Temple and Schur bounds for Mn₅ as an edge-capped cubane

All 5 sites are Mn³⁺ (s = 2). H = Σ J Sᵢ·Sⱼ over 8 bonds (model values, cm⁻¹):
J = 20 on 1–5, 2–5
J = 12 on 1–3, 1–4, 2–3, 2–4
J = 4 on 1–2, 3–4
Bound E(S), the lowest energy of total spin S, and find the ground state's spin.

Bounds are rounded outwards (lower ones down, upper ones up), and the squared elements w and the terms of Schur's sum are rounded up. Errors and differences come from the printed numbers.

With S(…) summing spins, H is H₀ = 4 S₁·S₂ + 4 S₃·S₄ + 12 S(1,2)·S(3,4,5) plus V = 8 S₁·S₅ + 8 S₂·S₅. If S(1,2), S(3,4) and S(3,4,5) have spins a, b and c, H₀ has Kambe's levels ε = −4 a(a+1) + 2 b(b+1) − 6 c(c+1) + 6 S(S+1) − 48. Piece by piece,
  8 S₅·S(1,2) ≥ −8×2×(4 + 1) = −80
So V ≥ −80.

By Weyl, a sector's nth level is at least its nth ε − 80; ρ is this bound for n = 2. Its first Kambe state has ⟨H⟩ = η ≥ E, where each bond of V adds J × projection factors × the dot product of the groups it joins. V's squared elements w to other states follow from 6j symbols, and only nonzero ones are listed. Temple gives E ≥ η − Σw/(ρ − η) if η < ρ. The Schur complement gives E ≥ L if L < ρ and Σ w/(ε − 80 − L) ≤ η − L.

S = 2, 65 multiplets: (a, b, c) = (4, 4, 6) at ε = −304, (4, 3, 5) at −248, (4, 4, 5) at −232, (3, 3, 5) at −216, …
  η = −304 + 8×(1/2)×(1/3)×(−28) + 8×(1/2)×(1/3)×(−28) = −1136/3, between −378.667 and −378.666, and ρ = −328.
  To (4, 4, 5) at −232: w = (8 + 8)²×52/99 < 134.5
  Temple: E ≥ −378.667 − 134.5/50.666 ≥ −381.33.
  Schur: L = −380.63 works, as 134.5/68.63 ≤ 1.96 ≤ 1.963.

S = 1, 45 multiplets: (a, b, c) = (4, 3, 5) at ε = −272, (4, 4, 5) at −256, (4, 2, 4) at −224, (4, 3, 4) at −212, …
  η = −272 + 8×(1/2)×(2/5)×(−24) + 8×(1/2)×(2/5)×(−24) = −348.8, and ρ = −336.
  To (4, 3, 4) at −212: w = (8 + 8)²×22/75 < 75.1
  Temple: E ≥ −348.8 − 75.1/12.8 ≥ −354.67, worse than Weyl's −352.
  Schur: L = −350.1 works, as 75.1/58.1 ≤ 1.293 ≤ 1.3.

Diagonalization certifies −380.02659 ≤ E(2) ≤ −380.02658. Errors from that upper end, relative to η − E ≈ −378.666 + 380.02658 = 1.36058, with Schur and Ritz keeping the lowest Kambe states exactly:
  Weyl: ≥ −384 (292%)
  Temple: ≥ −381.33 (95.8%)
  1 to 2 states: ≥ −380.63 (44%), ≤ −378.666 (100%)
  3 to 6 states: ≥ −380.041 (1.1%), ≤ −379.997 (2.2%)
  9 states: ≥ −380.02678 (0.015%), ≤ −380.02620 (0.028%)
Second-order perturbation theory, −378.666 − 134.5/72 ≈ −380.53, is too low by 37% of η − E.

For other spins Weyl gives E(3) ≥ −348 from (4, 4, 6), E(0) ≥ −316 from (4, 2, 4), E(4) ≥ −300 from (4, 4, 6), and no less for the rest. So S = 2 is lowest, by between −350.1 + 380.02658 = 29.92658 and −348.8 + 380.02659 = 31.22659 cm⁻¹.